O(3) quantum rotors on the square lattice

Each site of the infinite square lattice has a unit vector n with 3 components, whose squared angular momentum L² has levels l(l + 1). A site has 4 neighbours.
H = ½ Σ L_i² − 3 Σ_⟨ij⟩ n_i·n_j.
Bound the ground-state energy per site, e.

Bounds are rounded outwards (lower ones down, upper ones up). Gaps come from the printed bounds.

Write the coupling as −6n·γn, where the matrix γ has 1/4 on bonds. Then −1 ≤ γ ≤ 1, and dropping L² gives e ≥ −6. Next give each bond the share |γ_ij| of its ends' kinetic energy. Its ground state is rotation invariant, and there it is |γ_ij| times the pendulum L² − 12 cos θ, with cos θ = n_i·n_j, which is tridiagonal on the zonal harmonics C_l, since cos θ C_l = ((l + 1)C_(l+1) + l C_(l−1))/(2l + 1). Its off-diagonal entries are negative, so putting any positive numbers in place of the C_l bounds it by the least ratio of a row's value to its C_l. Successive ratios C_l/C_(l−1) = 0.635, 0.415, 0.282, 0.202, 0.176, 1, 1, … give at least −7.624. The shares add up to ½ per site, so e ≥ −3.812.

Completing a square gives L_i² ≥ div F_i − F_i² for any tangent field F_i. For a matrix B = b(γ), let F_i be the part of (Bn)_i tangent to the sphere, and s = n_i·(Bn)_i. Then L_i² ≥ 2(B_ii − s) + s² − (Bn)_i², and s² − 2s ≥ −1. What is left of H is a quadratic form in unit vectors, which its extreme eigenvalue bounds, so
e ≥ tr b − 1/2 − ½ max(b² + 12γ),
with the trace taken per site and the maximum over −1 ≤ γ ≤ 1. Closed walks give tr γ² = 4/4² = 1/4, tr γ⁴ = 36/4⁴ and tr γ⁶ = 400/4⁶, while tr γ = tr γ³ = tr γ⁵ = 0.
b = 2.74 − 2.19γ has tr b = 2.74 and b² + 12γ = 7.5076 − 0.0012γ + 4.7961γ² ≤ 12.305, so e ≥ −3.913.
b = 3.43 − 2.08γ − 1.08γ² has tr b = 3.16 and b² + 12γ = 11.7649 − 2.2688γ − 3.0824γ² + 4.4928γ³ + 1.1664γ⁴ ≤ 12.074, so e ≥ −3.377.
b = 3.47 − 1.72γ − 0.92γ² − 0.63γ³ has tr b = 3.24 and b² + 12γ = 12.0409 + 0.0632γ − 3.4264γ² − 1.2074γ³ + 3.0136γ⁴ + 1.1592γ⁵ + 0.3969γ⁶ ≤ 12.042, so e ≥ −3.281.
The spherical model's b = √(12 − 12γ) has tr b ≥ 3.3188 by Gauss quadrature, so e ≥ −3.182, which is the spin-wave energy less 1/2.

From above, independent rotors with |ψ|² = exp(κ cos θ) have ⟨cos θ⟩ = m(κ) = coth κ − 1/κ and energy ¼κm − 6m². At κ = 6.4, m = 0.8438 and e ≤ −2.921. If |ψ|² is the distribution of the directions of correlated Gaussian vectors, the bound is only −2.258.

The table collects the lower bounds, by the degree of b. Gaps to −2.921 are relative to the best trial state's |e|, 2.921.
method | e ≥ | gap | seconds
single bonds | −3.812 | 31% | –
degree 1 | −3.913 | 34% | 0.005
degree 2 | −3.377 | 16% | 0.007
degree 3 | −3.281 | 12% | 0.01
degree 5 | −3.216 | 10% | 0.02
degree 8 | −3.192 | 9.3% | 0.08
square root | −3.182 | 8.9% | 0.08
So −3.182 ≤ e ≤ −2.921. Second-order perturbation theory gives −(2 × 9)/6 ≈ −3.000, which isn't excluded. Spin waves give −6 + 3.319 ≈ −2.68, above a trial state.
The structure factor S(k) averages to n² = 1 over the zone. For k ≠ 0, reflection positivity caps each component's susceptibility at 1/ε, with ε = 12(1 − γ(k)), and its double commutator with H is 2/3. So S(k) ≤ ½√(6/ε), whose average is at most ½√6 × 0.372. The rest, at least 0.54, must sit at k = 0, which proves long-range order.

With N components, the coupling scaled as N(N − 1), and the better lower bound's gap relative to the size of the upper bound:
N | factor | e ≥ (bonds) | e ≥ (square root) | e ≤ | state | gap
2 | 1/3 | −1.327 | −1.167 | −1.059 | product | 10%
5 | 10/3 | −12.32 | −9.89 | −9.13 | product | 8.3%
9 | 12 | −43.46 | −34.02 | −31.58 | product | 7.7%
16 | 40 | −143.38 | −110.70 | −104.47 | Gaussian | 6.0%
32 | 496/3 | −589.00 | −450.68 | −437.94 | Gaussian | 2.9%